Quantum Max Cut on a graph with 12 vertices and 22 edges, with weights

On 12 qubits, hᵢⱼ = (1 − SWAPᵢⱼ)/2 projects on a singlet. Bound the top eigenvalue λ of Σ w hᵢⱼ over the 22 edges:
w = 3 on 1–8, 3–12, 6–11
w = 2 on 1–2, 3–6, 4–12, 5–6, 6–10, 7–8, 9–12, 11–12
w = 1 on 1–5, 2–3, 2–12, 3–4, 4–5, 5–9, 6–7, 7–11, 8–9, 9–10, 10–11

Bounds are rounded outwards (lower ones down, upper ones up). Percentages come from the printed bounds, and the share of λ that the matching achieves is rounded down.

Any state's score bounds λ from below. A maximum cut, {1,4,6,7,9,12} | {2,3,5,8,10,11}, misses 2–3, 4–12, 6–7, 9–12, 10–11, and scores 29/2 as a product state. Singlets on the matching 1–2, 3–12, 4–5, 6–11, 7–8, 9–10 leave 1/4 on the other edges, and score 12 + 24/4 = 18.

From above, a star of d edges has Σh ≤ (d+1)/2, so the positive parts of 2⟨h⟩ − 1 form a fractional matching. Its dual, yᵢ + yⱼ ≥ w with y = 2 on {8,11,12} and 1 on {1,2,3,5,6,10} (0 elsewhere), gives λ ≤ (36 + 12)/2 = 24.

Squares of Hermitian operators are nonnegative, and expand by h² = h and {hᵢⱼ, hᵢₖ} = (hᵢⱼ + hᵢₖ − hⱼₖ)/2. Images are under (1 8)(2 7)(3 11)(4 10)(5 9)(6 12).
  (3 − 2h₁,₂ − (h₁,₅ + h₁,₈))² = 9 − 6h₁,₂ − 3.5(h₁,₅ + h₁,₈) − (h₂,₅ + h₂,₈) − 0.5h₅,₈, weight 4, 2 images
  (6 − 4h₁,₂ − h₁,₅ − 3h₁,₈)² = 36 − 24h₁,₂ − 7.5h₁,₅ − 19.5h₁,₈ − 2h₂,₅ − 6h₂,₈ − 1.5h₅,₈, weight 4, 2 images
  (7 − 3(h₂,₃ + h₃,₆) − 2h₃,₄ − 4h₃,₁₂)² = 49 − 19.5(h₂,₃ + h₃,₆) − 14h₃,₄ − 24h₃,₁₂ − 3(h₂,₄ + h₄,₆) − 4.5h₂,₆ − 6(h₂,₁₂ + h₆,₁₂) − 4h₄,₁₂, weight 1, 2 images
  (7 − h₁,₅ − 5h₄,₅ − 3h₅,₆ − 2h₅,₉)² = 49 − 8h₁,₅ − 30h₄,₅ − 21h₅,₆ − 15h₅,₉ − 2.5h₁,₄ − 1.5h₁,₆ − h₁,₉ − 7.5h₄,₆ − 5h₄,₉ − 3h₆,₉, weight 2, 2 images
  (9 − 4(h₃,₆ + h₆,₁₁) − 3(h₅,₆ + h₆,₁₀))² = 81 − 36(h₃,₆ + h₆,₁₁) − 28.5(h₅,₆ + h₆,₁₀) − 6(h₃,₅ + h₃,₁₀ + h₅,₁₁ + h₁₀,₁₁) − 8h₃,₁₁ − 4.5h₅,₁₀, weight 1, 2 images
  (9 − h₂,₁₂ − 4(h₃,₁₂ + h₄,₁₂ + h₁₁,₁₂) − 3h₉,₁₂)² = 81 − 9.5h₂,₁₂ − 32(h₃,₁₂ + h₄,₁₂ + h₁₁,₁₂) − 25.5h₉,₁₂ − 2(h₂,₃ + h₂,₄ + h₂,₁₁) − 1.5h₂,₉ − 8(h₃,₄ + h₃,₁₁ + h₄,₁₁) − 6(h₃,₉ + h₄,₉ + h₉,₁₁), weight 2, 2 images
  (3 − 2(h₂,₃ + h₂,₁₂ + h₃,₁₂))² = 9 − 6(h₂,₃ + h₂,₁₂ + h₃,₁₂), weight 6, 2 images
  (3 − 2(h₃,₄ + h₃,₁₂ + h₄,₁₂))² = 9 − 6(h₃,₄ + h₃,₁₂ + h₄,₁₂), weight 4, 2 images
The weighted sum is ≥ 0, with constant 2×4×9 + 2×4×36 + 2×49 + 2×2×49 + 2×81 + 2×2×81 + 2×6×9 + 2×4×9 = 1320. Dropping non-edges, each coefficient of −h should reach 61w:
  1–2, 7–8: 4×6 + 4×24 = 120, short by 2 each
  1–5, 8–9: 4×3.5 + 4×7.5 + 2×8 = 60, short by 1 each
  1–8: 2×4×3.5 + 2×4×19.5 = 184
  2–3, 7–11: 19.5 + 2×2 + 6×6 = 59.5, short by 1.5 each
  2–12, 6–7: 6 + 2×9.5 + 6×6 = 61
  3–4, 10–11: 14 + 6 + 2×8 + 4×6 = 60, short by 1 each
  3–6, 11–12: 19.5 + 36 + 2×32 = 119.5, short by 2.5 each
  3–12, 6–11: 24 + 36 + 2×32 + 6×6 + 4×6 = 184
  4–5, 9–10: 2×30 = 60, short by 1 each
  4–12, 6–10: 4 + 28.5 + 2×32 + 4×6 = 120.5, short by 1.5 each
  5–6, 9–12: 2×21 + 28.5 + 2×25.5 = 121.5, short by 0.5 each
  5–9: 2×2×15 = 60, short by 1
Since h ≤ 1, λ ≤ (1320 + 23)/61 < 22.0164.

Diagonalization certifies 19.9481 ≤ λ ≤ 19.9482. Measured from the lower end, the stars are 20% off and these squares 10%. At level k of a hierarchy, a semidefinite program finds the best sum of squares of degree-k polynomials in Paulis or swaps:
  Pauli level 1 (36 moments): λ ≤ 27.3947, 37% off
  swap level 1 (801 moments, 0.3 s): λ ≤ 20.3680, 2.1% off
  Pauli level 2 (801 moments, 0.8 s): λ ≤ 20.1098, 0.81% off

Uncertified ⟨h⟩ at swap level 1 (in brackets, the top eigenstate), for one edge of each symmetry class: 0.76 (0.82) on 1–2, 0.42 (0.37) on 1–5, 0.67 (0.64) on 1–8, 0.51 (0.29) on 2–3, 0.24 (0.25) on 2–12, 0.33 (0.32) on 3–4, 0.58 (0.61) on 3–6, 0.67 (0.77) on 3–12, 0.76 (0.85) on 4–5, 0.46 (0.31) on 4–12, 0.51 (0.43) on 5–6, 0.55 (0.53) on 5–9. The relaxation puts 4.020 on the 10 pairs within {1,2,3,7,8}, where a total spin ≥ 1/2 allows (5 − 1)(5 + 3)/8 = 4. That constraint with its symmetry images gives 20.3659, closing 1% of the gap.

Total spin 6 scores 0. For each lower total spin S, the top eigenvalue, and its bound from swap level 1 with ⟨hS²⟩ = S(S+1)⟨h⟩ imposed:
  S = 5, irrep [11,1], dimension 12 − 1 = 11: 7.035; bound 7.036
  S = 4, irrep [10,2], dimension 66 − 12 = 54: 12.402; bound 12.618
  S = 3, irrep [9,3], dimension 220 − 66 = 154: 17.162; bound 17.323
  S = 2, irrep [8,4], dimension 495 − 220 = 275: 18.587; bound 19.147
  S = 1, irrep [7,5], dimension 792 − 495 = 297: 19.580; bound 20.111
  S = 0, irrep [6,6], dimension 924 − 792 = 132: 19.948; bound 20.315
Only S = 0 and 1 have bounds reaching λ.

By the printed squares alone, the matching achieves 18/22.0164 ≥ 81.7% of λ.